Temple and Schur bounds for V₄ as a centred triangle

All 4 sites are V⁴⁺ (s = 1/2). H = Σ J Sᵢ·Sⱼ over 6 bonds (model values, cm⁻¹):
J = 100 on 1–2, 1–4
J = 90 on 1–3
J = 24 on 2–4
J = 20 on 2–3, 3–4
Bound E(S), the lowest energy of total spin S, and find the ground state's spin.

Bounds are rounded outwards (lower ones down, upper ones up), and the squared elements w and the terms of Schur's sum are rounded up. Errors and differences come from the printed numbers.

With S(…) summing spins, H is H₀ = 24 S₂·S₄ + 20 S(2,4)·S₃ + 100 S₁·S(2,3,4) plus V = −10 S₁·S₃. If S(2,4) and S(2,3,4) have spins a and b, H₀ has Kambe's levels ε = 2 a(a+1) − 40 b(b+1) + 50 S(S+1) − 63. Also −10 S₁·S₃ ≥ −10×(1/2)×(1/2) = −2.5.

By Weyl, a sector's nth level is at least its nth ε − 2.5; ρ is this bound for n = 2. Its first Kambe state has ⟨H⟩ = η ≥ E, where each bond of V adds J × projection factors × the dot product of the groups it joins. V's squared elements w to other states follow from 6j symbols, and only nonzero ones are listed. Temple gives E ≥ η − Σw/(ρ − η) if η < ρ. The Schur complement gives E ≥ L if L < ρ and Σ w/(ε − 2.5 − L) ≤ η − L.

S = 1, 3 multiplets: (a, b) = (1, 3/2) at ε = −109, (0, 1/2) at 7, (1, 1/2) at 11.
  η = −109 − 10×(1/3)×(−5/4) = −629/6, between −104.83334 and −104.83333, and ρ = 4.5.
  To (1, 1/2) at 11: w = 10²×2/9 < 22.223
  Temple: E ≥ −104.83334 − 22.223/109.33333 ≥ −105.037.
  Schur: L = −105.0291 works, as 22.223/113.5291 ≤ 0.19575 ≤ 0.19576.

S = 0, 2 multiplets: (a, b) = (0, 1/2) at ε = −93, (1, 1/2) at −89.
  η = −93 − 10×(−3/4) = −85.5, and ρ = −91.5.
  Every w vanishes, so η is a level, but only E ≥ ρ follows.

Diagonalization certifies −105.0235 ≤ E(1) ≤ −105.0234. Errors from that upper end, relative to η − E ≈ −104.83333 + 105.0234 = 0.19007, with Schur and Ritz keeping the lowest Kambe states exactly:
  Weyl: ≥ −111.5 (3407%)
  Temple: ≥ −105.037 (7.2%)
  1 to 2 states: ≥ −105.0291 (3.0%), ≤ −104.83333 (100%)
With the true second level, about 4.50, in place of ρ, Temple's formula would give −104.83333 − 22.223/109.33333 ≈ −105.037, an error of 7.2%.

For other spins Weyl gives E(2) ≥ 88.5 from (1, 3/2). So S = 1 is lowest, by between −91.5 + 105.0234 = 13.5234 and −85.5 + 105.0235 = 19.5235 cm⁻¹.